# Anderson's bound from overlapping clusters, with boundary terms: 6 electrons in 4 orbitals of formaldonitrone with its H4–C–N–O dihedral at 0°

Formaldonitrone (CH₃NO, SMILES C=[NH+][O-]), with its H4–C–N–O dihedral at 0°. Bond lengths in Å: C–N 1.29; N–O 1.24. We keep 6 electrons in 4 atom-centred combinations of RHF/6-31G* orbitals, and freeze the other 18. They are 1 = p(O), 2 = p(C), 3 = p(N), 4 = p′(O). Only the Coulomb integrals (pp|qq) and the larger exchange integrals (pq|pq) are kept, and the mean field of the others is included in h. Off-diagonal elements of h that are smaller than 30 millihartree are dropped.

H = Σ h_pq E_pq + ½ Σ (pq|rs) (E_pq E_rs − δ_qr E_ps), where E_pq = a†_p↑ a_q↑ + a†_p↓ a_q↓. It is defined by these rounded integrals, in units of 10 millihartree, with h_pq = h_qp and (pq|rs) = (qp|rs) = (rs|pq). Any others are zero.
h11 = −305, h22 = −172, h33 = −251, h44 = −306, h23 = −15, h34 = −15
(11|11) = 75, (11|22) = 23, (11|33) = 37, (11|44) = 69, (22|22) = 60, (22|33) = 36, (22|44) = 22, (33|33) = 76, (33|44) = 38, (44|44) = 78
(14|14) = 4

Proved bounds are rounded outwards, and the gaps between them come from the printed numbers. Means, estimates and other approximate numbers below are rounded one at a time, so a list of them can miss its exact total in the last digit, and one that shows as zero may just be small. The bounds and gains that are used to compare choices come from unrounded coefficients, so a proof with rounded ones can differ from them. Choices that are combined are tuned again together, so their gains do not simply add.

The aim is to bound the lowest energy E of 6 electrons from below. If H is a sum of terms H_c on small clusters, and each has the lowest level e_c, then every H_c − e_c is a sum of squares, and E ≥ Σ e_c. Let z1 = E_11 − 1 be the excess of electrons in orbital 1, S1 its spin, T12 = E_12 + E_21 a hop and P12 = (E_12² + E_21²)/2 a pair hop, and so on.

## A trial state

For an upper bound use a Gutzwiller state ψ. Start from the determinant with these molecular orbitals, given as unnormalized combinations of orbitals 1 to 4:
two electrons in each of (1, 0, 0, 0), (0, 10, 7, 1) and (0, −2, 1, 10)
Expand it in occupations of the original orbitals, and multiply each term by g_p for every doubly occupied p, with g = (1, 0.4, 1, 0.4).
Summing exactly over its determinants gives ⟨z⟩ ≈ (1.00, 0.04, 0.22, 0.75) and E ≤ −975.03.

## Making H short-ranged

Choose a few clusters so that every hop and exchange integral lies in one, preferring those whose couplings are strong and share an orbital: A = {1, 3, 4} and B = {2, 3, 4}. We allow at most four clusters of three orbitals, and stop sooner if an extra one would add little in that respect.
In terms of the z, H has the constant −811, the linear terms −140.5 z1 − 61 z2 − 102 z3 − 140 z4, and the repulsion ½ Σ J_pq z_p z_q, with J_pq = (pp|qq) − ½ (pq|pq) for p ≠ q and J_pp = (pp|pp). An exchange integral also contributes (pq|pq)(P_pq − 2 S_p·S_q). The repulsion reaches beyond the clusters, so split it into a part that fits inside them and a long-ranged part W(z) that is a sum of squares when the charges add up to zero. The more is kept inside, the less is lost with W. Tuned numerically for clusters that share each term equally, and rounded, the part inside is
−z1² + 22.2 z2² + 20.6 z3² − 1.4 z4² + 8.6 z1 z3 − 2.1 z1 z4 + 11 z2 z3 − 23.2 z2 z4 − 15.2 z3 z4
Exact elimination shows that the rest, W, is nonnegative for charges that add up to zero. So W(z − m) ≥ 0 for m = (1, 0, 0.2, 0.8), which is near ⟨z⟩ and has the same sum as z. Dropping that square leaves W(z) − W(z − m), which has at most a constant and terms that are linear in z. Since Σ z = 2, we can also take a tuned chemical potential μ = 7.9 from every linear term and put it in the constant, which matters because the number of electrons in a cluster is not fixed. Then
H ≥ −929.724 − 10.44 z1 − 4.74 z2 − 31.98 z3 − 3.52 z4 − z1² + 22.2 z2² + 20.6 z3² − 1.4 z4² + 8.6 z1 z3 − 2.1 z1 z4 + 11 z2 z3 − 23.2 z2 z4 − 15.2 z3 z4 − 8 S1·S4 + 4 P14 − 15 T23 − 15 T34

## Equal shares

Divide each term about equally among the clusters that contain it:
HA = −10.44 z1 − 16 z3 − 1.8 z4 − z1² + 10.3 z3² − 0.7 z4² + 8.6 z1 z3 − 2.1 z1 z4 − 8 S1·S4 + 4 P14 − 7.6 z3 z4 − 7.5 T34
HB = −4.74 z2 − 15.98 z3 − 1.72 z4 + 22.2 z2² + 10.3 z3² − 0.7 z4² + 11 z2 z3 − 15 T23 − 23.2 z2 z4 − 7.6 z3 z4 − 7.5 T34

| cluster | lowest level, rounded down, with its three best numbers of electrons |
| --- | --- |
| A | −20.62 with 4 (singlet); −20.68 with 5 (doublet); −20.74 with 6 (singlet) |
| B | −27.92 with 2 (singlet); −27.8 with 4 (singlet); −27.83 with 5 (doublet) |

So E ≥ −929.724 − 20.74 − 27.92 = −978.384.

## Where the clusters disagree

The bound can be low because we dropped a square, or because the separate ground states of the clusters fail to fit together into one state of all the electrons. To fit, they must at least agree about the orbitals that they share. We compare seven types of operator on those orbitals: charges, squared charges, products of charges, hops, spin couplings, pair hops and hops times charges, by which we mean (z_p + z_q) T_pq. Here are the means in those ground states, for up to three operators of each type, on which they differ most.

| operator | in each cluster | in ψ |
| --- | --- | --- |
| z3 | 1.00 in A, 0.41 in B | 0.22 |
| z4 | 1.00 in A, −0.95 in B | 0.75 |
| z3² | 1.00 in A, 0.52 in B | 0.40 |
| z4² | 1.00 in A, 0.95 in B | 0.75 |
| z3 z4 | 1.00 in A, −0.43 in B | 0.03 |
| T34 | 0.00 in A, 0.53 in B | 0.88 |
| (z3 + z4) T34 | 0.00 in A, −0.19 in B | 0.63 |

Adding x times an operator to one cluster and taking it from another leaves the sum unchanged. To first order it raises the bound by x times the difference of the means, so it should be added where its mean is larger. But that holds only until another level of a cluster becomes its lowest, which can be almost at once, as tuning μ tends to leave two levels nearly tied. So the means are only a guide. Even operators that aren't in H can be moved.

Here is the bound when some types of operator may be moved in the best way, with μ and the split of the repulsion tuned again each time (computed, not proved). With exactly equal shares it is about −978.16, and all the types together would give about −975.08. To find which of them matter, add them one at a time, best first. Stop at four, or once all the rest would gain less than 1 millihartree or 8% of the remaining gap to the upper bound. Besides rounding, two things can make a proof fall short of these bounds: its tuning favours small coefficients, and leaves W a safety margin.

Alone: charges, −975.08; squared charges, −976.84; products of charges, −977.89; hops, −977.87; spin couplings, −977.77; pair hops, −978.08; hops times charges, −978.16. Take the charges.

## A second bound

Tuned again for that choice, and rounded, the part inside is
10 z1² + 15.6 z2² + 0.8 z3² + 31.2 z4² − 8.6 z1 z3 + 50.4 z1 z4 − 15.5 z2 z3 − 6.9 z3 z4
Exact elimination shows that the new W is also nonnegative for charges that add up to zero. With the same m, and μ = −1.9,
H ≥ −878.364 − 61.2 z1 − 8.2 z2 − 3.7 z3 − 100.04 z4 + 10 z1² + 15.6 z2² + 0.8 z3² + 31.2 z4² − 8.6 z1 z3 + 50.4 z1 z4 − 15.5 z2 z3 − 6.9 z3 z4 − 8 S1·S4 + 4 P14 − 15 T23 − 15 T34

Letting the charges move, and rounding, gives
HA = −61.2 z1 + 7.2 z3 − 75.2 z4 + 10 z1² + 0.4 z3² + 15.6 z4² − 8.6 z1 z3 + 50.4 z1 z4 − 8 S1·S4 + 4 P14 − 3.5 z3 z4 − 7.5 T34
HB = −8.2 z2 − 10.9 z3 − 24.84 z4 + 15.6 z2² + 0.4 z3² + 15.6 z4² − 15.5 z2 z3 − 15 T23 − 3.4 z3 z4 − 7.5 T34

| cluster | lowest level, rounded down, with its three best numbers of electrons |
| --- | --- |
| A | −64.81 with 4 (singlet); −64.85 with 5 (doublet); −64.9 with 6 (singlet) |
| B | −31.93 with 4 (singlet); −31.87 with 5 (doublet); −31.24 with 6 (singlet) |

So E ≥ −878.364 − 64.9 − 31.93 = −975.194.

The lower bound is at most 0.17 below the upper bound. Evaluating each nonnegative part in ψ shows where that slack lies.

| part | slack |
| --- | --- |
| the dropped square W(z − m) | 0.05 |
| cluster A, above its lowest level | 0.06 |
| cluster B, above its lowest level | 0.05 |
| rounding of the total and of the rows above | 0.01 |

## Result

So, rounding outwards, −975.20 ≤ E ≤ −975.03 is proved for this Hamiltonian. The window is 0.17 wide (about 1.7 millihartree). Diagonalizing in floating point gives E ≈ −975.08, which isn't part of the proof.

# The same method for 6 electrons in 6 orbitals of vinylsilane with the three bonds at C2 each 24° out of plane

Vinylsilane (C₂H₆Si, SMILES C=C[SiH3], with its heavy atoms numbered from the left), with the three bonds at C2 each 24° out of plane. Bond lengths in Å: C1–C2 1.32; C2–Si 1.88; C1–H5 1.08. We keep 6 electrons in 6 atom-centred combinations of RHF/cc-pVDZ orbitals, and freeze the other 26. They are 1 = sp(C1→H5), 2 = s(H5), 3 = sp(C2→Si), 4 = sp(Si→C2), 5 = p(C1), 6 = p(C2). Only the Coulomb integrals (pp|qq) and the larger exchange integrals (pq|pq) are kept, and the mean field of the others is included in h. Off-diagonal elements of h that are smaller than 40 millihartree are dropped.

H = Σ h_pq E_pq + ½ Σ (pq|rs) (E_pq E_rs − δ_qr E_ps), where E_pq = a†_p↑ a_q↑ + a†_p↓ a_q↓. It is defined by these rounded integrals, in units of 10 millihartree, with h_pq = h_qp and (pq|rs) = (qp|rs) = (rs|pq). Any others are zero.
h11 = −241, h22 = −190, h33 = −239, h44 = −156, h55 = −221, h66 = −220, h12 = −42, h13 = −6, h23 = 4, h34 = −27, h46 = −9, h56 = −15
(11|11) = 82, (11|22) = 51, (11|33) = 30, (11|44) = 22, (11|55) = 61, (11|66) = 32, (22|22) = 80, (22|33) = 23, (22|44) = 20, (22|55) = 38, (22|66) = 23, (33|33) = 74, (33|44) = 38, (33|55) = 30, (33|66) = 56, (44|44) = 44, (44|55) = 22, (44|66) = 30, (55|55) = 60, (55|66) = 33, (66|66) = 61
(15|15) = 6, (36|36) = 6

The aim is to bound the lowest energy E of 6 electrons from below.

## A trial state

For an upper bound use a Gutzwiller state ψ. Start from the determinant with these molecular orbitals, given as unnormalized combinations of orbitals 1 to 6:
two electrons in each of (20, 19, 0, 0, 0, 0), (1, −1, 20, 14, −3, 1) and (0, 0, 0, 3, 20, 15)
Expand it in occupations of the original orbitals, and multiply each term by g_p for every doubly occupied p, with g = (0.9, 0.8, 0.85, 0.8, 0.4, 1).
Summing exactly over its determinants gives ⟨z⟩ ≈ (0.10, −0.09, 0.29, −0.30, −0.09, 0.08) and E ≤ −905.17.

## Making H short-ranged

Choose a few clusters so that every hop and exchange integral lies in one, preferring those whose couplings are strong and share an orbital: A = {1, 2, 3}, B = {1, 2, 5}, C = {3, 4, 6} and D = {4, 5, 6}. We allow at most four clusters of three orbitals, and stop sooner if an extra one would add little in that respect.
In terms of the z, H has the constant −764, the linear terms −7 z1 + 5 z2 − 28 z3 − 2 z4 − 10 z5 − 18.5 z6, and the repulsion ½ Σ J_pq z_p z_q, with J_pq = (pp|qq) − ½ (pq|pq) for p ≠ q and J_pp = (pp|pp). An exchange integral also contributes (pq|pq)(P_pq − 2 S_p·S_q). The repulsion reaches beyond the clusters, so split it into a part that fits inside them and a long-ranged part W(z) that is a sum of squares when the charges add up to zero. Tuned numerically for clusters that share each term equally, and rounded, the part inside is
30.5 z1² + 31.6 z2² + 19.7 z3² + 10.1 z4² + 6.3 z5² + 2.5 z6² + 33.4 z1 z2 + 2.4 z1 z3 + 32.8 z1 z5 − 2 z2 z3 + 22.9 z2 z5 + 9 z3 z4 + 15.9 z3 z6 − 0.5 z4 z5 + 0.1 z4 z6 − 18.4 z5 z6
Exact elimination shows that the rest, W, is nonnegative for charges that add up to zero. So W(z − m) ≥ 0 for m = (0.1, −0.1, 0.3, −0.3, −0.1, 0.1), which is near ⟨z⟩ and has the same sum as z. Dropping that square leaves W(z) − W(z − m), which has at most a constant and terms that are linear in z. Since Σ z = 0, we can also take a tuned chemical potential μ = −8.6 from every linear term and put it in the constant, which matters because the number of electrons in a cluster is not fixed. Then
H ≥ −764.032 + 4.3 z1 + 15.97 z2 − 16.75 z3 + 9.1 z4 + 2.26 z5 − 6.38 z6 + 30.5 z1² + 31.6 z2² + 19.7 z3² + 10.1 z4² + 6.3 z5² + 2.5 z6² + 33.4 z1 z2 + 2.4 z1 z3 + 32.8 z1 z5 − 2 z2 z3 + 22.9 z2 z5 + 9 z3 z4 + 15.9 z3 z6 − 0.5 z4 z5 + 0.1 z4 z6 − 18.4 z5 z6 − 42 T12 − 6 T13 − 12 S1·S5 + 6 P15 + 4 T23 − 27 T34 − 12 S3·S6 + 6 P36 − 9 T46 − 15 T56

## Equal shares

Divide each term about equally among the clusters that contain it:
HA = 2.1 z1 + 8 z2 − 8.4 z3 + 15.3 z1² + 15.8 z2² + 9.8 z3² + 16.7 z1 z2 − 21 T12 + 2.4 z1 z3 − 6 T13 − 2 z2 z3 + 4 T23
HB = 2.2 z1 + 7.97 z2 + 1.1 z5 + 15.2 z1² + 15.8 z2² + 3.1 z5² + 16.7 z1 z2 − 21 T12 + 32.8 z1 z5 − 12 S1·S5 + 6 P15 + 22.9 z2 z5
HC = −8.35 z3 + 4.5 z4 − 3.2 z6 + 9.9 z3² + 5 z4² + 1.3 z6² + 9 z3 z4 − 27 T34 + 15.9 z3 z6 − 12 S3·S6 + 6 P36 + 0.1 z4 z6 − 4.5 T46
HD = 4.6 z4 + 1.16 z5 − 3.18 z6 + 5.1 z4² + 3.2 z5² + 1.2 z6² − 0.5 z4 z5 − 4.5 T46 − 18.4 z5 z6 − 15 T56

| cluster | lowest level, rounded down, with its three best numbers of electrons |
| --- | --- |
| A | −19.2 with 2 (singlet); −36.76 with 3 (doublet); −36.83 with 4 (singlet) |
| B | −36.1 with 2 (singlet); −36.17 with 3 (doublet); −31.65 with 4 (singlet) |
| C | −53.66 with 2 (singlet); −53.74 with 3 (doublet); −53.74 with 4 (singlet) |
| D | −22.6 with 2 (singlet); −22.61 with 3 (doublet); −20.08 with 4 (singlet) |

So E ≥ −764.032 − 36.83 − 36.17 − 53.74 − 22.61 = −913.382.

## Where the clusters disagree

The bound can be low because we dropped a square, or because the separate ground states of the clusters fail to fit together into one state of all the electrons. Here are the means in those ground states, for up to three operators of each type, on which they differ most.

| operator | in each cluster | in ψ |
| --- | --- | --- |
| z3 | 0.93 in A, −0.03 in C | 0.29 |
| z5 | 0.65 in B, −0.01 in D | −0.09 |
| z6 | 0.98 in C, 0.11 in D | 0.08 |
| z3² | 0.93 in A, 0.48 in C | 0.47 |
| z5² | 1.00 in B, 0.33 in D | 0.30 |
| z6² | 0.99 in C, 0.37 in D | 0.31 |
| z1 z2 | −0.39 in A, 0.00 in B | −0.42 |
| T12 | 1.90 in A, 0.96 in B | 1.96 |
| S1·S2 | −0.40 in A, 0.00 in B | −0.43 |
| P12 | 0.39 in A, 0.00 in B | 0.41 |
| (z1 + z2) T12 | 0.07 in A, −0.67 in B | 0.01 |
| z4 z6 | 0.04 in C, −0.10 in D | −0.04 |
| T46 | 0.21 in C, 0.76 in D | 0.41 |
| S4·S6 | −0.01 in C, −0.07 in D | −0.02 |
| P46 | −0.04 in C, 0.07 in D | 0.02 |
| (z4 + z6) T46 | 0.11 in C, −0.06 in D | −0.07 |

Here is the bound when some types of operator may be moved in the best way, with μ and the split of the repulsion tuned again each time (computed, not proved). With exactly equal shares it is about −913.15, and all the types together would give about −908.38.

Alone: charges, −910.42; squared charges, −912.40; products of charges, −912.74; hops, −912.62; spin couplings, −913.08; pair hops, −912.96; hops times charges, −912.49. Take the charges.

Adding next: squared charges, −908.60; products of charges, −910.37; hops, −909.97; spin couplings, −910.37; pair hops, −910.13; hops times charges, −910.42. Take the squared charges.

## A second bound

Tuned again for that choice, and rounded, the part inside is
29.6 z1² + 35.8 z2² + 10.1 z3² + 2.9 z4² + 16.4 z5² + 9.8 z6² + 36.7 z1 z2 − 1.3 z1 z3 + 33.4 z1 z5 − 5.7 z2 z3 + 23.2 z2 z5 − 7.9 z3 z4 + 13.6 z3 z6 + 1.6 z4 z5 − 1.1 z5 z6
Exact elimination shows that the new W is also nonnegative for charges that add up to zero. With the same m, and μ = −8.7,
H ≥ −764.028 + 6.08 z1 + 17.72 z2 − 15.73 z3 + 10.17 z4 + 3.25 z5 − 5.35 z6 + 29.6 z1² + 35.8 z2² + 10.1 z3² + 2.9 z4² + 16.4 z5² + 9.8 z6² + 36.7 z1 z2 − 1.3 z1 z3 + 33.4 z1 z5 − 5.7 z2 z3 + 23.2 z2 z5 − 7.9 z3 z4 + 13.6 z3 z6 + 1.6 z4 z5 − 1.1 z5 z6 − 42 T12 − 6 T13 − 12 S1·S5 + 6 P15 + 4 T23 − 27 T34 − 12 S3·S6 + 6 P36 − 9 T46 − 15 T56

Letting the charges and squared charges move, and rounding, gives
HA = 10.5 z1 + 17.1 z2 + 0.4 z3 + 9.9 z1² + 22.5 z2² + 0.3 z3² + 18.4 z1 z2 − 21 T12 − 1.3 z1 z3 − 6 T13 − 5.7 z2 z3 + 4 T23
HB = −4.42 z1 + 0.62 z2 − 0.9 z5 + 19.7 z1² + 13.3 z2² + 0.8 z5² + 18.3 z1 z2 − 21 T12 + 33.4 z1 z5 − 12 S1·S5 + 6 P15 + 23.2 z2 z5
HC = −16.13 z3 + 10.2 z4 − 4.2 z6 + 9.8 z3² + 3.1 z4² + 0.2 z6² − 7.9 z3 z4 − 27 T34 + 13.6 z3 z6 − 12 S3·S6 + 6 P36 − 4.5 T46
HD = −0.03 z4 + 4.15 z5 − 1.15 z6 − 0.2 z4² + 15.6 z5² + 9.6 z6² + 1.6 z4 z5 − 4.5 T46 − 1.1 z5 z6 − 15 T56

| cluster | lowest level, rounded down, with its three best numbers of electrons |
| --- | --- |
| A | −37.21 with 2 (singlet); −37.18 with 3 (doublet); −37.17 with 4 (singlet) |
| B | −35.88 with 2 (singlet); −35.93 with 3 (doublet); −35.94 with 4 (singlet) |
| C | −50.51 with 2 (singlet); −50.47 with 3 (doublet); −50.46 with 4 (singlet) |
| D | −21.13 with 2 (singlet); −21.09 with 3 (doublet); −21.13 with 4 (singlet) |

So E ≥ −764.028 − 37.21 − 35.94 − 50.51 − 21.13 = −908.818.

The lower bound is at most 3.65 below the upper bound.

| part | slack |
| --- | --- |
| the dropped square W(z − m) | 1.07 |
| cluster A, above its lowest level | 0.66 |
| cluster B, above its lowest level | 0.86 |
| cluster C, above its lowest level | 0.85 |
| cluster D, above its lowest level | 0.21 |

## Result

So, rounding outwards, −908.82 ≤ E ≤ −905.17 is proved for this Hamiltonian. The window is 3.65 wide (about 37 millihartree). Diagonalizing in floating point gives E ≈ −905.95, which isn't part of the proof.

# The same method for two Si–H σ bonds and one lone pair of fluorosilane with its Si–H5 bond stretched to 1.70 Å

Fluorosilane (FH₃Si, SMILES F[SiH3]), with its Si–H5 bond stretched from 1.45 to 1.70 Å. Bond lengths in Å: Si–H3 1.45. We keep 6 electrons in 5 atom-centred combinations of RHF/6-31G orbitals, and freeze the other 20. They are 1 = p(F), 2 = sp(Si→H3), 3 = s(H3), 4 = sp(Si→H5), 5 = s(H5). Only the Coulomb integrals (pp|qq) and the larger exchange integrals (pq|pq) are kept, and the mean field of the others is included in h. Off-diagonal elements of h that are smaller than 30 millihartree are dropped.

H = Σ h_pq E_pq + ½ Σ (pq|rs) (E_pq E_rs − δ_qr E_ps), where E_pq = a†_p↑ a_q↑ + a†_p↓ a_q↓. It is defined by these rounded integrals, in units of 10 millihartree, with h_pq = h_qp and (pq|rs) = (qp|rs) = (rs|pq). Any others are zero.
h11 = −247, h22 = −188, h33 = −183, h44 = −189, h55 = −173, h12 = 5, h14 = −9, h23 = −31, h24 = −7, h45 = −23
(11|11) = 90, (11|22) = 28, (11|33) = 22, (11|44) = 28, (11|55) = 20, (22|22) = 48, (22|33) = 39, (22|44) = 39, (22|55) = 25, (33|33) = 81, (33|44) = 28, (33|55) = 19, (44|44) = 47, (44|55) = 36, (55|55) = 75
(24|24) = 5

The aim is to bound the lowest energy E of 6 electrons from below.

## A trial state

For an upper bound use a Gutzwiller state ψ. Start from the determinant with these molecular orbitals, given as unnormalized combinations of orbitals 1 to 5:
two electrons in each of (20, −1, 0, 1, −1), (0, 15, 20, 1, −1) and (0, 1, −1, 14, 20)
Expand it in occupations of the original orbitals, and multiply each term by g_p for every doubly occupied p, with g = (0.7, 1, 0.65, 1, 0.6).
Summing exactly over its determinants gives ⟨z⟩ ≈ (0.98, −0.05, 0.06, −0.07, 0.08) and E ≤ −845.99.

## Making H short-ranged

Choose a few clusters so that every hop and exchange integral lies in one, preferring those whose couplings are strong and share an orbital: A = {1, 2, 4}, B = {1, 4, 5}, C = {2, 3, 4} and D = {2, 4, 5}. We allow at most four clusters of three orbitals, and stop sooner if an extra one would add little in that respect.
In terms of the z, H has the constant −698.5, the linear terms −104 z1 − 35.5 z2 − 34.5 z3 − 37 z4 − 35.5 z5, and the repulsion ½ Σ J_pq z_p z_q, with J_pq = (pp|qq) − ½ (pq|pq) for p ≠ q and J_pp = (pp|pp). An exchange integral also contributes (pq|pq)(P_pq − 2 S_p·S_q). The repulsion reaches beyond the clusters, so split it into a part that fits inside them and a long-ranged part W(z) that is a sum of squares when the charges add up to zero. Tuned numerically for clusters that share each term equally, and rounded, the part inside is
36.5 z1² + 1.2 z2² + 24.8 z3² + 0.6 z4² + 29.2 z5² − 1.7 z1 z2 − 3.1 z1 z4 + 3.9 z1 z5 + 0.7 z2 z3 − 6.4 z2 z4 − 2.1 z2 z5 − 6.9 z3 z4 + 5 z4 z5
Exact elimination shows that the rest, W, is nonnegative for charges that add up to zero. So W(z − m) ≥ 0 for m = (1, −0.1, 0.1, −0.1, 0.1), which is near ⟨z⟩ and has the same sum as z. Dropping that square leaves W(z) − W(z − m), which has at most a constant and terms that are linear in z. Since Σ z = 1, we can also take a tuned chemical potential μ = −9.4 from every linear term and put it in the constant, which matters because the number of electrons in a cluster is not fixed. Then
H ≥ −714.133 − 79.87 z1 + 1.29 z2 − 5.38 z3 + 1.22 z4 − 12.25 z5 + 36.5 z1² + 1.2 z2² + 24.8 z3² + 0.6 z4² + 29.2 z5² − 1.7 z1 z2 − 3.1 z1 z4 + 3.9 z1 z5 + 0.7 z2 z3 − 6.4 z2 z4 − 2.1 z2 z5 − 6.9 z3 z4 + 5 z4 z5 + 5 T12 − 9 T14 − 31 T23 − 7 T24 − 10 S2·S4 + 5 P24 − 23 T45

## Equal shares

Divide each term about equally among the clusters that contain it:
HA = −39.9 z1 + 0.4 z2 + 0.3 z4 + 18.3 z1² + 0.4 z2² + 0.1 z4² − 1.7 z1 z2 + 5 T12 − 1.6 z1 z4 − 4.5 T14 − 2.1 z2 z4 − 2.3 T24 − 3.3 S2·S4 + 1.7 P24
HB = −39.97 z1 + 0.3 z4 − 6.1 z5 + 18.2 z1² + 0.1 z4² + 14.6 z5² − 1.5 z1 z4 − 4.5 T14 + 3.9 z1 z5 + 2.5 z4 z5 − 11.5 T45
HC = 0.4 z2 − 5.38 z3 + 0.3 z4 + 0.4 z2² + 24.8 z3² + 0.1 z4² + 0.7 z2 z3 − 31 T23 − 2.1 z2 z4 − 2.3 T24 − 3.3 S2·S4 + 1.7 P24 − 6.9 z3 z4
HD = 0.49 z2 + 0.32 z4 − 6.15 z5 + 0.4 z2² + 0.3 z4² + 14.6 z5² − 2.2 z2 z4 − 2.4 T24 − 3.4 S2·S4 + 1.6 P24 − 2.1 z2 z5 + 2.5 z4 z5 − 11.5 T45

| cluster | lowest level, rounded down, with its three best numbers of electrons |
| --- | --- |
| A | −26.03 with 3 (doublet); −26.66 with 4 (singlet); −26.71 with 5 (doublet) |
| B | −28.4 with 3 (doublet); −40.13 with 4 (singlet); −29.58 with 5 (doublet) |
| C | −51.32 with 2 (singlet); −51.3 with 3 (doublet); −51.35 with 4 (singlet) |
| D | −18.59 with 2 (singlet); −18.53 with 3 (doublet); −17.83 with 4 (singlet) |

So E ≥ −714.133 − 26.71 − 40.13 − 51.35 − 18.59 = −850.913.

## Where the clusters disagree

The bound can be low because we dropped a square, or because the separate ground states of the clusters fail to fit together into one state of all the electrons. Here are the means in those ground states, for up to three operators of each type, on which they differ most.

| operator | in each cluster | in ψ |
| --- | --- | --- |
| z2 | 0.50 in A, −0.11 in C, −0.98 in D | −0.05 |
| z4 | 0.57 in A, −0.03 in B, 0.99 in C, −0.17 in D | −0.07 |
| z5 | 0.05 in B, 0.15 in D | 0.08 |
| z1² | 0.94 in A, 0.98 in B | 0.98 |
| z2² | 0.50 in A, 0.41 in C, 0.98 in D | 0.40 |
| z4² | 0.57 in A, 0.38 in B, 0.99 in C, 0.40 in D | 0.39 |
| z1 z4 | 0.50 in A, −0.04 in B | −0.07 |
| T14 | 0.33 in A, 0.29 in B | 0.27 |
| (z1 + z4) T14 | 0.33 in A, 0.17 in B | 0.15 |
| z2 z4 | 0.06 in A, −0.11 in C, 0.15 in D | 0.00 |
| T24 | 0.93 in A, 0.17 in C, 0.28 in D | 0.23 |
| (z2 + z4) T24 | 0.93 in A, 0.10 in C, −0.22 in D | −0.02 |
| T45 | 1.91 in B, 1.89 in D | 1.90 |
| (z4 + z5) T45 | 0.02 in B, −0.02 in D | 0.02 |

Here is the bound when some types of operator may be moved in the best way, with μ and the split of the repulsion tuned again each time (computed, not proved). With exactly equal shares it is about −850.67, and all the types together would give about −846.75.

Alone: charges, −849.33; squared charges, −849.83; products of charges, −850.13; hops, −848.41; spin couplings, −850.00; pair hops, −850.17; hops times charges, −850.22. Take the hops.

Adding next: charges, −847.64; squared charges, −847.70; products of charges, −848.21; spin couplings, −848.21; pair hops, −848.34; hops times charges, −848.27. Take the charges.

Adding next: squared charges, −847.44; products of charges, −847.46; spin couplings, −847.45; pair hops, −847.60; hops times charges, −847.62. Take the squared charges.

Adding next: products of charges, −847.37; spin couplings, −847.08; pair hops, −847.25; hops times charges, −847.39. Take the spin couplings.

## A second bound

Tuned again for that choice, and rounded, the part inside is
32.4 z1² + 7 z2² + 31.1 z3² + 1.7 z4² + 27.9 z5² − 1.6 z1 z2 − 6.4 z1 z4 − 2.2 z1 z5 + 12.6 z2 z3 − 2.3 z2 z4 − 1.6 z2 z5 − 3.2 z3 z4 + 4.6 z4 z5
Exact elimination shows that the new W is also nonnegative for charges that add up to zero. With the same m, and μ = −2.1,
H ≥ −711.22 − 78.68 z1 − 5.78 z2 − 12.38 z3 − 2.48 z4 − 13.18 z5 + 32.4 z1² + 7 z2² + 31.1 z3² + 1.7 z4² + 27.9 z5² − 1.6 z1 z2 − 6.4 z1 z4 − 2.2 z1 z5 + 12.6 z2 z3 − 2.3 z2 z4 − 1.6 z2 z5 − 3.2 z3 z4 + 4.6 z4 z5 + 5 T12 − 9 T14 − 31 T23 − 7 T24 − 10 S2·S4 + 5 P24 − 23 T45

Letting the hops, charges, squared charges and spin couplings move, and rounding, gives
HA = −62.4 z1 + z2 + 2.1 z4 + 16.2 z1² + 0.3 z2² + 0.5 z4² − 1.6 z1 z2 + 5 T12 − 3.2 z1 z4 − 7.4 T14 − 3.7 S1·S4 − 0.8 z2 z4 + 0.3 T24 − 0.2 S2·S4 + 1.7 P24
HB = −16.28 z1 + 0.7 z4 − 3.7 z5 + 16.2 z1² + 14 z5² − 3.2 z1 z4 − 1.6 T14 + 3.7 S1·S4 − 2.2 z1 z5 + 2.3 z4 z5 − 10.9 T45
HC = −7 z2 − 12.38 z3 + 0.4 z4 + 6.6 z2² + 31.1 z3² + 12.6 z2 z3 − 31 T23 − 0.8 z2 z4 − 5.7 T24 − 7.1 S2·S4 + 1.7 P24 − 3.2 z3 z4
HD = 0.22 z2 − 5.68 z4 − 9.48 z5 + 0.1 z2² + 1.2 z4² + 13.9 z5² − 0.7 z2 z4 − 1.6 T24 − 2.7 S2·S4 + 1.6 P24 − 1.6 z2 z5 + 2.3 z4 z5 − 12.1 T45

| cluster | lowest level, rounded down, with its three best numbers of electrons |
| --- | --- |
| A | −47.9 with 3 (doublet); −47.89 with 5 (doublet); −47.9 with 6 (singlet) |
| B | −17.22 with 3 (doublet); −17.24 with 4 (singlet); −9.44 with 5 (doublet) |
| C | −51.82 with 2 (singlet); −51.76 with 3 (doublet); −51.78 with 4 (singlet) |
| D | −18.98 with 2 (singlet); −19.06 with 3 (doublet); −19.01 with 4 (singlet) |

So E ≥ −711.22 − 47.9 − 17.24 − 51.82 − 19.06 = −847.24.

The lower bound is at most 1.25 below the upper bound.

| part | slack |
| --- | --- |
| the dropped square W(z − m) | 0.00 |
| cluster A, above its lowest level | 0.43 |
| cluster B, above its lowest level | 0.18 |
| cluster C, above its lowest level | 0.38 |
| cluster D, above its lowest level | 0.26 |

## Result

So −847.24 ≤ E ≤ −845.99 is proved for this Hamiltonian. The window is 1.25 wide (about 13 millihartree). Diagonalizing in floating point gives E ≈ −846.12, which isn't part of the proof.